Ground-state energy in 8 dimensions of jellium with the inverse-cube repulsion 1/r³

Identical classical particles lie in 8 dimensions at mean density 1, with the pair energy v(r) = 1/r³. A uniform neutralizing background removes the k = 0 Fourier component. Bound e₀, the infimum of the energy per particle e over all periodic configurations, with any cell and any number of particles in it.

Bounds are rounded outwards (lower ones down, upper ones up). Gaps come from the printed bounds, and shares of the slack are rounded so that they add up.

The potential is a mixture of Gaussians, v = ∫ exp(−τr²) dμ with dμ = τ^(1/2) dτ/Γ(3/2). Each is positive and has a positive transform, so it contributes at least the larger of 0 and [(π/τ)⁴ − 1]/2, before the background is subtracted. So split v at τ = π into the narrow part s = Γ(3/2, πr²)/(Γ(3/2) r³) and the wide part w, with ŵ(k) = ∫₀^π (π/τ)⁴ exp(−π²k²/τ) dμ. Poisson summation gives
e = b + ½ Σ n s(r) + ½ Σ m ŵ(k),
where n is the mean number of partners at distance r, m ≥ 0 is the Bragg intensity at |k| > 0 (1 for each reciprocal vector of a lattice), and transforms use exp(−2πik·x). Both sums are nonnegative, as in Onsager's argument, so e₀ ≥ b = [−ŝ(0) − w(0)]/2 ≈ (−2.513274 − 4.18879)/2, which rounds down to −3.35104.

Crystals, with both sums taken over all shells and their tails bounded:
crystal | first two r (n) | ½ Σ n s | first two k (m) | ½ Σ m ŵ | e, at most
E₈ | 1.414 (240), 2 (2160) | 0.2427 | 1.414 (240), 2 (2160) | 0.2837 | −2.8246
D₈* | 1.091 (16), 1.542 (368) | 0.4551 | 1.297 (112), 1.834 (1136) | 0.4524 | −2.4435
D₈ | 1.297 (112), 1.834 (1136) | 0.3767 | 1.091 (16), 1.542 (368) | 0.5742 | −2.4001
A₈* | 1.082 (18), 1.431 (72) | 0.5334 | 1.233 (72), 1.743 (756) | 0.5589 | −2.2587
A₈ | 1.233 (72), 1.743 (756) | 0.4575 | 1.082 (18), 1.431 (72) | 0.6787 | −2.2148
ℤ⁸ | 1 (16), 1.414 (112) | 0.9150 | 1 (16), 1.414 (112) | 1.2148 | −1.2212
Carried to more digits, the first has e ≤ −2.8246192.

The sums can't both be small. For any radial Schwartz function g, Σ n g(r) − Σ m ĝ(k) = ĝ(0) − g(0), so g ≤ s and ĝ ≥ −ŵ give Cohn and Kumar's bound e₀ ≥ b + [ĝ(0) − g(0)]/2. One shell, the same in r and k, satisfies this identity for every cubic in x = πr² times e⁻ˣ if x² − 9x + 15 = 0 and n = m = eˣ/((1/2)x − 1). The larger root is x = 6.791, so r = 1.4703 and n = 371.5. A cubic can thus gain at most (371.5/2)(0.001111 + 0.001285), which rounds up to 0.446. With x = πr² and y = πk², the transform takes x, x², x³ times e⁻ˣ to 4 − y, 20 − 10y + y², 120 − 90y + 18y² − y³ times e⁻ʸ. So
g = (−0.554 + 0.00753x + 0.122x² − 0.0133x³) e⁻ˣ has
ĝ = (0.32012 − 0.03053y − 0.1174y² + 0.0133y³) e⁻ʸ.
Interval arithmetic proves both inequalities for this pair, which gains 0.43706: e₀ ≥ −2.914.

Optimized polynomials, verified in the same way. Gaps are relative to the correlation energy, 2.825, by which the upper bound undercuts the 0 of uncorrelated particles. The shells (uncertified) are the first with a weight over 0.001 in the relaxed optimum, the cheapest n, m ≥ 0 that obey Poisson's formula to that degree. No configuration need have them.
degree | r (n) | k (m) | lower bound | gap | seconds
3 | 1.47 (372) | 1.47 (372) | −2.9060 | 2.9% | 0.07
7 | 1.425 (262), 2.075 (3546) | 1.425 (262), 2.075 (3546) | −2.8397 | 0.53% | 0.1
11 | 1.417 (245), 2.02 (2488) | 1.417 (245), 2.02 (2488) | −2.82814 | 0.12% | 0.1
19 | 1.414 (240), 2.002 (2187) | 1.414 (240), 2.002 (2187) | −2.824883 | 0.0093% | 0.2
31 | 1.414 (240), 2 (2161) | 1.414 (240), 2 (2161) | −2.8246295 | 0.00036% | 0.3
So −2.8246295 ≤ e₀ ≤ −2.8246192. Cohn, Kumar, Miller, Radchenko and Viazovska proved the E₈ lattice optimal for every Gaussian, so it is the true ground state here.

On the E₈ crystal, the slack n (s − g)/2 or m (ŵ + ĝ)/2 of the last g is shared as under 0.1% at r = 1.414, under 0.1% at r = 2, 0.2% at r = 2.449, under 0.1% at k = 1.414, 0.1% at k = 2, 0.2% at k = 2.449 and 99.5% farther out.

With the g of degree 31, Σ n (s − g) is at most twice the gap of 1.03×10⁻⁵ in any configuration at least as good as the best crystal here. For r ≤ 1.15, s − g ≥ 0.014, so a particle averages at most 0.0015 partners there, where an ideal gas has 12. For r ≤ 1.25, s − g ≥ 0.0028, so a particle averages at most 0.0074 partners there, where an ideal gas has 24. For 1.55 ≤ r ≤ 1.75, s − g ≥ 8.3×10⁻⁵, so a particle averages at most 0.25 partners there, where an ideal gas has 222.